Three lower bounds compared for a linear-plus-quadratic potential on the line

(a) A particle on the line has H = −d²/dx² + V with V = x²/4 + |x|/2 (ħ²/2m = 1). E₀ is its lowest energy among odd states. Bound E₀ by a solvable potential, by a factorization and by Temple's inequality.
(b) As in (a), with V = x²/2 + |x|/2.

Bounds are rounded outwards (lower ones down, upper ones up), and energy variances are rounded up. Gaps, percentages and ratios of misses come from the rounded numbers as printed.

(a) Writing ψ = xf(|x|) makes f a radial function in 3 dimensions, with ∇²f = f″ + 2f′/x and weight x². Below, x stands for |x|.

The isotonic potential V₀ = x²/4 − 3/(16x²) has levels eₙ = (1/2)(4n + 5/2). Since
  x²(V − V₀ − 2/3) = x³/2 − 2x²/3 + 3/16 = (1/2)x(x − 1)² + (1/3)(x − 3/4)² ≥ 0
min–max gives E₀ ≥ 5/4 + 2/3 = 23/12.

For real W(x), integrating ‖f′ + Wf‖² by parts gives H = A†A + U, with A = d/dx + W and U = V + div W − W², where div W = W′ + 2W/x (it is enough to treat f that vanish near x = 0). As A†A ≥ 0, E₀ ≥ inf U, and a number lies under U if the difference can be written with no negative term. With W = bx + a, U = (1/4 − b²)x² + (1/2 − 2ab)x + 3b − a² + 2a/x, and inf U is largest near a = 0.213 and b = 0.500. For W = x/2 + 1/4,
  div W = 3/2 + 1/(2x) and W² = x²/4 + x/4 + 1/16
  U = x/4 + 23/16 + 1/(2x)
  x(U − 171/80) = x²/4 − 7x/10 + 1/2 = (1/4)(x − 7/5)² + 1/100 ≥ 0
so E₀ ≥ 171/80 > 2.137.

Let E₁ be the next level in this sector. With the same comparison to V₀ = x²/4 − 3/(16x²), min–max gives E₁ ≥ 13/4 + 2/3 = 47/12 > 23/6. If E₁ ≥ ρ, then (H − E₀)(H − ρ) ≥ 0, so a state of mean energy η < ρ and variance σ² gives Temple's bounds η − σ²/(ρ − η) ≤ E₀ ≤ η.

For f = (1 + 3x/2)φ with φ = e^(−3x/2), (H − 2)f = (3x³/8 + x² − 47x/8 + 19/4)φ. Averaging over the normalized φ², ⟨xⁿ⁺¹⟩/⟨xⁿ⟩ = (n + 3)/3, so ⟨x⟩ = 1, ⟨x²⟩ = 4/3, ⟨x³⟩ = 20/9, ⟨x⁴⟩ = 40/9, ⟨x⁵⟩ = 280/27 and ⟨x⁶⟩ = 2240/81. Then
  ‖f‖² = ⟨9x²/4 + 3x + 1⟩ = 3 + 3 + 1 = 7
  (f, (H − 2)f) = ⟨9x⁴/16 + 15x³/8 − 125x²/16 + 5x/4 + 19/4⟩ = 5/2 + 25/6 − 125/12 + 5/4 + 19/4 = 9/4
  ‖(H − 2)f‖² = ⟨9x⁶/64 + 3x⁵/4 − 109x⁴/32 − 131x³/16 + 2817x²/64 − 893x/16 + 361/16⟩ = 35/9 + 70/9 − 545/36 − 655/36 + 939/16 − 893/16 + 361/16 = 181/48
so η = 2 + (9/4)/7 = 65/28 and σ² = (181/48)/7 − (9/28)² = 64/147. Thus E₀ ≥ 65/28 − (64/147)/(23/6 − 65/28) = 1033/508 > 2.033.

So 2.137 ≤ E₀ ≤ 2.322, a gap of 8.2% of the height above the bottom of the well. Numerically (uncertified) E₀ ≈ 2.2500. On the same scale the lower bounds 1.916, 2.137 and 2.033 miss it by 15%, 5.0% and 9.6%, and the upper by 3.2%. Here the factorization comes 0.217/0.113 ≈ 1.9 times closer than Temple's inequality.

(b) The isotonic potential V₀ = 49x²/100 − 7/(64x²) has levels eₙ = (7/10)(4n + 11/4). Since
  x²(V − V₀ − 23/40) = x⁴/100 + x³/2 − 23x²/40 + 7/64 = (x − 3/4)²(x²/100 + 103x/200 + 271/1600) + (9/400)(x − 19/24)² ≥ 0
min–max gives E₀ ≥ 77/40 + 23/40 = 5/2.

With W = bx + a, U = (1/2 − b²)x² + (1/2 − 2ab)x + 3b − a² + 2a/x, and inf U is largest near a = 0.160 and b = 0.707. For W = 7x/10 + 3/20,
  div W = 21/10 + 3/(10x) and W² = 49x²/100 + 21x/100 + 9/400
  U = x²/100 + 29x/100 + 831/400 + 3/(10x)
  x(U − 8/3) = x³/100 + 29x²/100 − 707x/1200 + 3/10 = (x − 1)²(x/100 + 3/10) + x²/100 + x/1200 ≥ 0
so E₀ ≥ 8/3 > 2.666.

The isotonic potential V₀ = 49x²/100 − 7/(64x²) has levels eₙ = (7/10)(4n + 11/4). Since
  x²(V − V₀ − 1/2) = x⁴/100 + x³/2 − x²/2 + 7/64 = (x − 2/3)²(x²/100 + 77x/150 + 9/50) + 8x/675 + 47/1600 ≥ 0
min–max gives E₁ ≥ 189/40 + 1/2 = 209/40 > 26/5.

For f = (1 + 5x/3)φ with φ = e^(−5x/3), (H − 3)f = (5x³/6 + 4x²/3 − 493x/54 + 16/3)φ. Averaging over the normalized φ², ⟨xⁿ⁺¹⟩/⟨xⁿ⟩ = 3(n + 3)/10, so ⟨x⟩ = 9/10, ⟨x²⟩ = 27/25, ⟨x³⟩ = 81/50, ⟨x⁴⟩ = 729/250, ⟨x⁵⟩ = 15309/2500 and ⟨x⁶⟩ = 45927/3125. Then
  ‖f‖² = ⟨25x²/9 + 10x/3 + 1⟩ = 3 + 3 + 1 = 7
  (f, (H − 3)f) = ⟨25x⁴/18 + 55x³/18 − 2249x²/162 − 13x/54 + 16/3⟩ = 81/20 + 99/20 − 2249/150 − 13/60 + 16/3 = −263/300
  ‖(H − 3)f‖² = ⟨25x⁶/36 + 20x⁵/9 − 2177x⁴/162 − 1252x³/81 + 284521x²/2916 − 7888x/81 + 256/9⟩ = 5103/500 + 1701/125 − 19593/500 − 626/25 + 284521/2700 − 3944/45 + 256/9 = 77843/13500
so η = 3 + (−263/300)/7 = 6037/2100 and σ² = (77843/13500)/7 − (263/2100)² < 0.809. Thus E₀ ≥ 6037/2100 − 0.809/(26/5 − 6037/2100) > 2.526.

So 2.666 ≤ E₀ ≤ 2.875, a gap of 7.6% of the height above the bottom of the well. Numerically (uncertified) E₀ ≈ 2.7671. On the same scale the lower bounds 2.500, 2.666 and 2.526 miss it by 9.7%, 3.7% and 8.7%, and the upper by 3.9%. Here the factorization comes 0.2411/0.1011 ≈ 2.4 times closer than Temple's inequality.